The spin of six strongly repelling electrons on a seven-dot piece of the triangular lattice

The dots, with one orbital each, lie on a triangular grid:

 1   2   3
   4   5   6
     7

The 11 nearest-neighbour bonds are 1–2–3, 4–5–6, 1–4, 2–4, 2–5, 3–5, 3–6, 4–7 and 5–7. The Hamiltonian is H = −t Σ hᵢⱼ + U Σ nᵢ↑nᵢ↓, where hᵢⱼ = Σσ (c†ᵢσ cⱼσ + h.c.) hops along a bond. Here t = −1, so energies are in units of |t|.

This finite Hubbard model holds six electrons, and E(S) is its lowest energy with total spin S. Which spin does the ground state have at large U, and from which U on can that be proved?

Each U that suffices for the proof is rounded up, as are bounds marked ≤, and any U up to which a trial state wins is rounded down. Ratios and percentages come from the printed numbers.

The one-electron levels are −1.894337, −1.618034, −1.257716, −0.571658, 0.618034, 1.278775 and 3.444935. The fully polarized state fills the lowest six, for an energy of −3.4449 at any U. There is one hole, and the product of the matrix elements −t is positive around every loop, so Nagaoka's theorem puts that state among the lowest at U = ∞. Let T be the hopping, P project on states with no doubly occupied dot, and Q = 1 − P. At U = ∞ only PTP is left.

S | multiplets in P | in Q | lowest of T | lowest of PTP
0 | 35 | 455 | −9.5402 | −3.1419
1 | 63 | 525 | −8.8541 | −3.2892
2 | 35 | 105 | −6.6180 | −3.3798
3 | 7 | 0 | −3.4449 | −3.4449

The septet wins at U = ∞, and since that state feels no repulsion, its energy E* ≈ −3.4449 is an upper bound at every U. For another spin, let γ be the height of PTP above E*, and κ the depth of T below E*, so that Q(H − E*)Q ≥ U − κ. With B = QTP, the Schur complement shows that this spin lies above E* once U > κ + ‖B(PTP − E*)⁻¹B†‖, and more crudely once U > κ + ‖B‖²/γ. For S = 2 the crude value is about 3.1731 + 15.50/0.0651. Keeping all of QHQ gives the exact U at which the spin passes E*. Each value is rounded up and verified (0.3 s in all), and covers every larger U.

S | κ | γ | ‖B‖² | U that suffices: crude | with the resolvent | with all of QHQ
0 | 6.0953 | 0.3030 | 24.20 | 86.0 | 42.5 | 35.4
1 | 5.4092 | 0.1557 | 21.70 | 145 | 47.5 | 41
2 | 3.1731 | 0.0651 | 15.50 | 242 | 53.4 | 49.1

So the ground state is a septet for every U ≥ 49.1. The crude test asks for 4.9 times that, and the resolvent for 1.09 times. Trial states show where full polarization fails. Moving the top electron to the lowest orbital with its spin reversed gains 3.1731, and costs U times the double occupancy Σ⟨nᵢ↑⟩⟨nᵢ↓⟩ = 0.731×0.085 + 0.771×0.322 + 0.647×0.053 + 0.625×0.0003 + 0.687×0.290 + 0.644×0.164 + 0.895×0.086 ≈ 0.727. A Gutzwiller factor g on the doubly occupied amplitudes trades one for the other.

g | ⟨T⟩ − E* ≤ | double occupancy ≤ | beats E* for U <
1 | −3.1731 | 0.72659 | 4.36
0.7 | −3.0049 | 0.56562 | 5.31
0.5 | −2.5268 | 0.39917 | 6.33
0.3 | −1.4719 | 0.19301 | 7.62
0.2 | −0.6843 | 0.09609 | 7.12
0.1 | 0.2214 | 0.02589 | never

The best state with one reversed spin beats E* up to U = 49. The threshold for full polarization therefore lies between 49 and 49.1. The table's best Gutzwiller state gets to 16% of the latter. Uncertified values of E(S) − E*, for the spins that depend on U, are:

U | S = 0 | S = 1 | S = 2
1 | −4.786 | −4.319 | −2.497
2 | −3.713 | −3.417 | −1.940
5 | −1.863 | −1.763 | −0.974
10 | −0.829 | −0.760 | −0.422
20 | −0.242 | −0.223 | −0.128
50 | 0.091 | 0.029 | 0.001
100 | 0.198 | 0.093 | 0.034

Other electron numbers N < 7 go the same way. Near ties at U = ∞ are left undecided.

N | E* | other S | κ | γ | ‖B‖² | U with the resolvent | with all of QHQ
2 | −3.5124 (S = 1) | 0 | 0.2763 | 0.3449 | 14.78 | 5.76 | 1.97
3 | −4.7701 (S = 3/2) | 1/2 | 0.6366 | 0.2336 | 15.97 | 9.21 | 5.37
4 | −5.3417 (S = 2) | 0 | 1.6830 | 0.3569 | 21.75 | 12.7 | 8.35
4 | the same | 1 | 1.3227 | 0.1590 | 16.65 | 20.3 | 16.4
5 | −4.724 (S = 3/2 or 5/2, within 0.01) | – | – | – | – | – | –